Moment hierarchy for the spin-1/2 XYZ model on a bond-depleted body-centred cubic lattice, J = (1, 0.8, 0.5), η = 0.8, Δ = 0.2

Spins 1/2 with Pauli matrices X, Y, Z sit on an infinite body-centred cubic lattice with 3/16 of its bonds removed. Its 3D cell has four sites (A, B1 to B3), and B1(1,−1,0) is B1 shifted by (1,−1,0) cells. Each cell's 13 bonds form three symmetry classes:
class 1, J₁ = 1: A–B1, A–B1(1,−1,0), A–B2(0,−1,0), A–B2(1,−1,1), A–B3, A–B3(0,−1,1) (making separate nets)
class 2, J₂ = 0.8: B1–B2, B1–B2(0,−1,1), B1–B3(−1,0,0), B1–B3(0,0,1), B2–B3, B2–B3(−1,1,0) (making a connected net)
class 3, J₃ = 0.5: A–A(1,0,0) (making chains)
H = Σ J (XᵢXⱼ + η YᵢYⱼ + Δ ZᵢZⱼ) counts each bond once, with η = 0.8 and Δ = 0.2. Bound the ground-state energy per site, e.

Bounds and proved ranges are rounded outwards (lower ends down, upper ends up). Gaps and percentages come from the printed numbers.

Let x₁, x₂, x₃ be the means of ⟨XX⟩ over each class, y₁, y₂, y₃ those of ⟨YY⟩ over each class and z₁, z₂, z₃ those of ⟨ZZ⟩ over each class. Then e = 1.5 x₁ + 1.2 x₂ + 0.125 x₃ + 1.2 y₁ + 0.96 y₂ + 0.1 y₃ + 0.3 z₁ + 0.24 z₂ + 0.025 z₃. Squares give a first bound. Products are symmetrized, so that anticommuting strings cancel, and a string outside H is bounded by ±1.
Call A site 0 and B1, B3, B2(0,−1,0), B1(1,−1,0), B3(0,−1,1), B2(1,−1,1), A(1,0,0), A(−1,0,0) sites 1 to 8, with T₁ = X₀X₁+X₀X₂+X₀X₃+X₀X₄+X₀X₅+X₀X₆, T₂ = X₀X₇+X₀X₈, T₃ = Y₀Y₁+Y₀Y₂+Y₀Y₃+Y₀Y₄+Y₀Y₅+Y₀Y₆, T₄ = Y₀Y₇+Y₀Y₈, T₅ = Z₀Z₁+Z₀Z₂+Z₀Z₃+Z₀Z₄+Z₀Z₅+Z₀Z₆ and T₆ = Z₀Z₇+Z₀Z₈. For V = 9.7 + T₁ + 0.59 T₂ + 0.81 T₃ + 0.43 T₄ + 0.27 T₅ + 0.31 T₆,
  0 ≤ V² = 94.09 + 19.4 T₁ + 11.446 T₂ + 15.714 T₃ + 8.342 T₄ + 5.238 T₅ + 6.014 T₆ + T₁² + 1.18 T₁T₂ + 1.62 T₁T₃ + 0.86 T₁T₄ + 0.54 T₁T₅ + 0.62 T₁T₆ + 0.3481 T₂² + 0.9558 T₂T₃ + 0.5074 T₂T₄ + 0.3186 T₂T₅ + 0.3658 T₂T₆ + 0.6561 T₃² + 0.6966 T₃T₄ + 0.4374 T₃T₅ + 0.5022 T₃T₆ + 0.1849 T₄² + 0.2322 T₄T₅ + 0.2666 T₄T₆ + 0.0729 T₅² + 0.1674 T₅T₆ + 0.0961 T₆².
On average T₁ = 6x₁, T₂ = 2x₃, T₃ = 6y₁, T₄ = 2y₃, T₅ = 6z₁, T₆ = 2z₃, T₁² ≤ 36, T₁T₂ ≤ 12, T₁T₃ = −6z₁, T₁T₄ = 0, T₁T₅ = −6y₁, T₁T₆ = 0, T₂² ≤ 4, T₂T₃ = 0, T₂T₄ = −2z₃, T₂T₅ = 0, T₂T₆ = −2y₃, T₃² ≤ 36, T₃T₄ ≤ 12, T₃T₅ = −6x₁, T₃T₆ = 0, T₄² ≤ 4, T₄T₅ = 0, T₄T₆ = −2x₃, T₅² ≤ 36, T₅T₆ ≤ 12 and T₆² ≤ 4, so 113.7756 x₁ + 22.3588 x₃ + 91.044 y₁ + 15.9524 y₃ + 21.708 z₁ + 11.0132 z₃ ≥ −183.3784.
Call B1 site 0 and A, A(−1,1,0), B2, B3(−1,0,0), B3(0,0,1), B2(0,−1,1) sites 1 to 6, with T₁ = X₀X₁+X₀X₂, T₂ = X₀X₃+X₀X₄+X₀X₅+X₀X₆, T₃ = Y₀Y₁+Y₀Y₂, T₄ = Y₀Y₃+Y₀Y₄+Y₀Y₅+Y₀Y₆, T₅ = Z₀Z₁+Z₀Z₂ and T₆ = Z₀Z₃+Z₀Z₄+Z₀Z₅+Z₀Z₆. For V = 6 + T₁ + 0.63 T₂ + 0.79 T₃ + 0.51 T₄ + 0.19 T₅ + 0.15 T₆,
  0 ≤ V² = 36 + 12T₁ + 7.56 T₂ + 9.48 T₃ + 6.12 T₄ + 2.28 T₅ + 1.8 T₆ + T₁² + 1.26 T₁T₂ + 1.58 T₁T₃ + 1.02 T₁T₄ + 0.38 T₁T₅ + 0.3 T₁T₆ + 0.3969 T₂² + 0.9954 T₂T₃ + 0.6426 T₂T₄ + 0.2394 T₂T₅ + 0.189 T₂T₆ + 0.6241 T₃² + 0.8058 T₃T₄ + 0.3002 T₃T₅ + 0.237 T₃T₆ + 0.2601 T₄² + 0.1938 T₄T₅ + 0.153 T₄T₆ + 0.0361 T₅² + 0.057 T₅T₆ + 0.0225 T₆².
On average T₁ = 2x₁, T₂ = 4x₂, T₃ = 2y₁, T₄ = 4y₂, T₅ = 2z₁, T₆ = 4z₂, T₁² ≤ 4, T₁T₂ ≤ 8, T₁T₃ = −2z₁, T₁T₄ = 0, T₁T₅ = −2y₁, T₁T₆ = 0, T₂² ≤ 16, T₂T₃ = 0, T₂T₄ = −4z₂, T₂T₅ = 0, T₂T₆ = −4y₂, T₃² ≤ 4, T₃T₄ ≤ 8, T₃T₅ = −2x₁, T₃T₆ = 0, T₄² ≤ 16, T₄T₅ = 0, T₄T₆ = −4x₂, T₅² ≤ 4, T₅T₆ ≤ 8 and T₆² ≤ 16, so 23.3996 x₁ + 29.628 x₂ + 18.2 y₁ + 23.724 y₂ + 1.4 z₁ + 4.6296 z₂ ≥ −70.4952.
Multiplying by 0.004862 and 0.04047 and adding gives e ≥ −3.74453 + R, with the remainder R = −0.00016 x₁ + 0.00096 x₂ + 0.0163 x₃ + 0.0208 y₁ − 0.00012 y₂ + 0.02244 y₃ + 0.1378 z₁ + 0.05265 z₂ − 0.02855 z₃ (rounded away from zero). Since x₁ ≤ 1, x₂ ≥ −1, x₃ ≥ −1, y₁ ≥ −1, y₂ ≤ 1, y₃ ≥ −1, z₁ ≥ −1, z₂ ≥ −1 and z₃ ≤ 1, R ≥ −0.27978. So e ≥ −4.0244.

Any state bounds e from above. These repeat a unit along the given cell vectors, perhaps with commuting or disjoint gates on top, so that interval arithmetic can evaluate them on the infinite lattice.
optimized unit | repeated by | e ≤
eight unentangled spins | (1,0,1) (1,−1,0) (0,1,−1) | −2.825 + 10⁻⁶
eight spins with 26 commuting gates exp(−iθSᶻSᶻ), one a bond, in local axes | (1,0,1) (1,−1,0) (0,1,−1) | −2.9520
one 16-site cluster | (2,1,−1) (1,0,1) (1,−1,0) | −2.9023
one 16-site cluster joined by four 4-site gates | (2,0,0) (1,0,1) (1,−2,1) | −2.9451

The matrix ⟨P†Q⟩ over any list of operators is positive semidefinite in every state. A ground state averaged over symmetries keeps its energy, so entries can be equated under translations and 12 point operations, and many vanish or coincide by spin symmetries and time reversal. Optimizing over the remaining entries, or moments, is a semidefinite program, whose dual certificate is verified in interval arithmetic. Lists are centred on A and B1, with 1 included, and reach is the sum of an operator's sites' distances from the centre, in bonds. For example, with A, B1, A(1,0,0), B3 as sites 0 to 3, the matrix's real part includes
P \ Q | X₀ | X₁ | X₂ | iZ₀Y₂ | iZ₀Y₃
X₀ | 1 | x₁ | x₃ | y₃ | y₁
X₁ | x₁ | 1 | ⟨X₁X₂⟩ | 0 | 0
X₂ | x₃ | ⟨X₁X₂⟩ | 1 | −z₃ | 0
iZ₀Y₂ | y₃ | 0 | −z₃ | 1 | ⟨Y₂Y₃⟩
iZ₀Y₃ | y₁ | 0 | 0 | ⟨Y₂Y₃⟩ | 1

rung | operators added (how many at each centre) | moments | e ≥ | relative gap to −2.9520 | seconds
1 | X, Y, Z to reach 1 (27+21); H's own bond strings to reach 1 (24+18) | 36 | −3.1281 | 6.0% | <0.1
2 | X, Y, Z to reach 2 (105+81); H's own bond strings to reach 3 (156+120) | 1347 | −3.1281 | 6.0% | 1
3 | other Pauli strings on bonds to reach 1 (48+36) | 1347 | −3.0175 | 2.2% | 1
4 | X, Y, Z to reach 4 (567+495); other Pauli strings on bonds to reach 3 (312+240) | 3732 | −2.9766 | 0.83% | 21

Starting from rung 3's −3.0175, each group of operators is either dropped or extended by one shell, and the extensions' gains were used to choose rung 4:
operators | e ≥ if dropped | next reach (how many) | moments | e ≥ if extended
X, Y, Z | −3.1281 | 3 (273+225) | 1638 | −2.9896
H's own bond strings | −3.0175 | not run | – | –
other Pauli strings on bonds | −3.1281 | 3 (312+240) | 2931 | −2.9899
Of the extensions that were run, that of X, Y, Z gains most, 0.0279 or 43% of that rung's gap.

Rung 4 raises the −4.0244 worked out above to −2.9766, with a separate certificate that isn't printed. So −2.9766 ≤ e ≤ −2.9520, which is 0.1270 to 0.1516 below the unentangled state's −2.825. Diagonalizing 16 sites with periods (2,−1,1) (1,1,0) (1,0,−1) gives an uncertified −2.9810, which the lower bound rules out for the infinite lattice. Minimizing and maximizing a mean under rung 3 and e ≤ −2.9520 bounds it too.
symmetry-averaged mean | rung 4, uncertified | best trial state | proved range
x₁ | −0.933 | −0.957 | −0.984 to −0.663
x₂ | −0.935 | −0.959 | −0.986 to −0.663
x₃ | −0.916 | −0.946 | not run
y₁ | −0.131 | −0.093 | not run
y₂ | −0.126 | −0.086 | not run
y₃ | −0.064 | −0.036 | not run
z₁ | −0.105 | −0.093 | not run
z₂ | −0.101 | −0.086 | not run
z₃ | −0.041 | −0.036 | −0.261 to 0.171
XX on A–B1(1,0,0) (2 steps) | 0.920 | not run | 0.618 to 0.982
XX on A–B2 (2 steps) | 0.919 | not run | 0.616 to 0.983
XX on A–A(0,1,0) (3 steps) | −0.914 | not run | −0.995 to −0.441
XX on A–B2(1,0,0) (3 steps) | −0.917 | not run | not run
XX on A–A(1,1,0) (4 steps) | 0.913 | not run | not run

At other values of Δ, rung 3 and a state with commuting gates, its repeating unit and angles chosen afresh for each row, give these bounds, beside some of the rung's uncertified means:
Δ | e ≥ | e ≤ | relative gap | z₁ | z₂ | z₃ | XX on A–B1(1,0,0)
−0.4 | −2.8664 | −2.8457 | 0.73% | −0.07 | −0.06 | −0.03 | 0.96
−0.2 | −2.9070 | −2.8715 | 1.2% | −0.08 | −0.08 | −0.03 | 0.93
0 | −2.9575 | −2.9070 | 1.7% | −0.10 | −0.10 | −0.04 | 0.90
0.4 | −3.0889 | −3.0059 | 2.8% | −0.14 | −0.14 | −0.06 | 0.84
0.6 | −3.1770 | −3.0681 | 3.5% | −0.18 | −0.18 | −0.09 | 0.79
1 | −3.5074 | −3.2150 | 9.1% | −0.52 | −0.53 | −0.44 | 0.47